Ising model on the stacked kagome lattice, with J₁, J₁′, J₂ and J₃

The infinite stacked kagome lattice consists of the integer points (x, y, z) with x and y not both even, with metric R² = x² + xy + y² + z². Each site has a spin σ = ±1, and H = Σ J σᵢσⱼ, counting each pair once, with couplings labelled by symmetry class.

class | R² | example | pairs per site
1 | 1 | (1,0,0) to (0,1,0), Δz = 0 | 2
1′ | 1 | (1,0,0) to (1,0,1), Δz = ±1 | 1
2 | 2 | (0,1,0) to (1,0,1) | 4
3 | 3 | (−1,0,0) to (0,1,0) | 2

Bound the ground-state energy per site, E₀, for (J₁, J₁′, J₂, J₃) = (4, 1, 1, −2), (3, −3, −1, −3), (4, 4, 1, −1) and (−3, 2, −1, 2).

With spatial averages C = ⟨σᵢσⱼ⟩, the energy per site is E = 2J₁C₁ + J₁′C₁′ + 4J₂C₂ + 2J₃C₃. An inequality that holds in every state of a small cluster can be averaged over all the cluster's symmetry images. That makes it a linear constraint on these moments in any configuration, periodic or not. Below, a, b, c, … are the values on a cluster's sites, in order, and brackets give the classes of their pairs. Each step adds a constraint that the last optimum violates, and minimizes E again. The steps were picked from a wider search, with the final certificate known.

For (4, 1, 1, −2), E = 8C₁ + C₁′ + 4C₂ − 4C₃. Term by term, E ≥ −17 at the moments (C₁, C₁′, C₂, C₃) = (−1, −1, −1, 1).
On the equilateral triangle a (1,0,0), b (0,1,0), c (1,1,0) [all pairs in class 1], ⟨(a+b+c)²⟩ = 3 + 6C₁ ≥ 1, as the sum is odd, so L₁ = 1 + 3C₁ ≥ 0. It was −2 at the last optimum; now linear programming gives E ≥ −35/3 at (−1/3, −1, −1, 1).
On the triangle a (1,0,0), b (0,1,0), c (1,1,1) [ab in class 1; ac, bc in 2], (a+b+c)² ≥ 1 gives L₂ = 1 + C₁ + 2C₂ ≥ 0. It was −4/3; now E ≥ −9 at (−1/3, −1, −1/3, 1).
On (1,0,0), (0,1,0), (1,0,1) [ab in 1; ac in 1′; bc in 2], (a+b+c)² ≥ 1 gives L₃ = 1 + C₁ + C₁′ + C₂ ≥ 0. It was −2/3; now E ≥ −25/3 at (−1/3, −1/3, −1/3, 1).
On a (1,0,0), b (0,1,0), c (1,1,0), d (1,0,1), e (0,1,1) [ab, ac, bc, de in 1; ad, be in 1′; ae, bd, cd, ce in 2], ⟨(a+b+c+d+e)²⟩ = 5 + 8C₁ + 4C₁′ + 8C₂ ≥ 1, so L₄ = 1 + 2C₁ + C₁′ + 2C₂ ≥ 0. It was −2/3; now E ≥ −23/3 at (−1/3, 1/3, −1/3, 1).
The certificate is E + 23/3 = (5/3)L₁ + L₂ + L₄ + 4(1 − C₃), in which no term is negative. From above, a search of periodic cells suggests σ = −1 only where 2x − 2y + 3z ≡ 0, 1, 4 mod 6 (18-site cell). Per cell 24 of 36, 6 of 18, 48 of 72 and 0 of 36 pairs are antiparallel, which matches the optimum, so E₀ = −23/3.
Relative to the ordering energy (a uniformly random configuration’s energy minus this one’s), 23/3, the gap went 122%, 52%, 17%, 8.7%, 0, and dropping one constraint reopens it to 43% (L₁), 8.7% (L₂) or 8.7% (L₄). For general couplings the multipliers are (2J₁ − J₁′ − 2J₂)/3 on L₁, 2J₂ − J₁′ on L₂, J₁′ on L₄ and −2J₃ on (1 − C₃). Varying J₁′ alone, the proof holds for 0 ≤ J₁′ ≤ 2. Below 0 the structure is beaten by σ = −1 only where x − y ≡ 0 mod 3 (9-site cell), with moments (−1/3, 1, −1/3, 1). Above 2 it is beaten by σ = −1 only where 2x − 2y + 3z ≡ 0, 1, 2 mod 6 (18-site cell), with moments (−1/3, −1, 1/3, 1).

For (3, −3, −1, −3), E = 6C₁ − 3C₁′ − 4C₂ − 6C₃. With L₁ to L₄, E ≥ −15 at (−1/3, 1, 1, 1).
On the sites of L₃, (a+b−c)² ≥ 1 gives L₅ = 1 + C₁ − C₁′ − C₂ ≥ 0. It was −4/3; now E ≥ −11 at (−1/3, −1/3, 1, 1).
On the sites of L₂, (a+b−c)² ≥ 1 gives L₆ = 1 + C₁ − 2C₂ ≥ 0. It was −4/3; now E ≥ −31/3 at (−1/3, 1/3, 1/3, 1).
On the sites of L₄, ⟨(a+b+c−d−e)²⟩ = 5 + 8C₁ − 4C₁′ − 8C₂ ≥ 1, so L₇ = 1 + 2C₁ − C₁′ − 2C₂ ≥ 0. It was −2/3; now E ≥ −29/3 at (−1/3, 1, −1/3, 1).
The certificate is E + 29/3 = (2/3)L₁ + 2L₇ + (1 − C₁′) + 6(1 − C₃). Take σ = −1 only where x − y ≡ 0 mod 3 (9-site cell). Per cell 12 of 18, 0 of 9, 24 of 36 and 0 of 18 pairs are antiparallel, which matches the optimum, so E₀ = −29/3.
Relative to the ordering energy, 29/3, the gap went 55%, 14%, 6.9%, 0, and dropping one constraint reopens it to 6.9% (L₇). Dropping just L₁ costs nothing. As C₂ = −1/3 + (1/3)L₁ − (1/2)L₇ + (1/2)(1 − C₁′), any configuration within ε of E₀ has −1/3 − (1/4)ε ≤ C₂ ≤ −1/3 + (1/2)ε.

For (4, 4, 1, −1), E = 8C₁ + 4C₁′ + 4C₂ − 2C₃. With L₁ to L₇, E ≥ −22/3 at (−1/3, −1, 1/3, 1).
The certificate is E + 22/3 = (4/3)L₁ + 2L₄ + 2(1 + C₁′) + 2(1 − C₃). Take σ = −1 only where 2x − 2y + 3z ≡ 0, 1, 2 mod 6 (18-site cell). Per cell 24 of 36, 18 of 18, 24 of 72 and 0 of 36 pairs are antiparallel, which matches the optimum, so E₀ = −22/3.
The simpler choice of σ = −1 only where 2x + y + 4z ≡ 0, 2, 5, 7 mod 8 (12-site cell) has moments (−1/3, −1, 1/3, 2/3), so the certificate's nonzero term is 1 − C₃ = 1/3, and it lies 2·(1/3) = 2/3 above the lower bound.

For (−3, 2, −1, 2), E = −6C₁ + 2C₁′ − 4C₂ + 4C₃. With L₁ to L₇, E ≥ −16 at (1, −1, 1, −1).
On (1,0,0), (−1,1,0), (0,1,0) [ac, bc in 1; ab in 3], (a+b−c)² ≥ 1 gives L₈ = 1 − 2C₁ + C₃ ≥ 0. It was −2; now E ≥ −8 at (1, −1, 1, 1).
On the sites of L₃, (a−b+c)² ≥ 1 gives L₉ = 1 − C₁ + C₁′ − C₂ ≥ 0. It was −2; now E ≥ −7 at (0, −1/2, 1/2, −1).
On (1,0,0), (−1,1,0), (0,1,1) [ac, bc in 2; ab in 3], (a+b−c)² ≥ 1 gives L₁₀ = 1 − 2C₂ + C₃ ≥ 0. It was −1; now E ≥ −6 at (0, −1, 0, −1).
On (1,−1,0), (−1,0,0), (0,1,0) [all pairs in class 3], (a+b+c)² ≥ 1 gives L₁₁ = 1 + 3C₃ ≥ 0. It was −2; now E ≥ −16/3 at (1/3, −1/3, 1/3, −1/3).
On a (0,−1,0), b (1,−1,0), c (−1,0,0), d (1,0,0), e (−1,1,0), f (0,1,0), g (0,−1,1), k (1,−1,1), l (−1,0,1), m (1,0,1), o (−1,1,1), p (0,1,1), add these lines, whose means follow the arrows:
  −4(ab + ac + bd + ce + df + ef + gk + gl + km + lo + mp + op) → −48C₁
  4(ag + bk + cl + dm + eo + fp) → 24C₁′
  −4(ak + al + bg + bm + cg + co + dk + dp + el + ep + fm + fo) → −48C₂
  3(ad + ae + bc + bf + cf + de + gm + go + kl + kp + lp + mo) → 36C₃
Over 2¹² states the least sum is −36, so L₁₂ = 3 − 4C₁ + 2C₁′ − 4C₂ + 3C₃ ≥ 0. It was −4/3; now E ≥ −4 at (1, 1, 1, 1).
The certificate is E + 4 = L₈ + L₁₂. Take σ = +1 everywhere. Per cell 0 of 6, 0 of 3, 0 of 12 and 0 of 6 pairs are antiparallel, which matches the optimum, so E₀ = −4.
Relative to the ordering energy, 4, the gap went 300%, 100%, 75%, 50%, 33%, 0, and dropping one constraint reopens it to 33% (L₈) or 33% (L₁₂).

The searches whose results were kept took 0.7 s.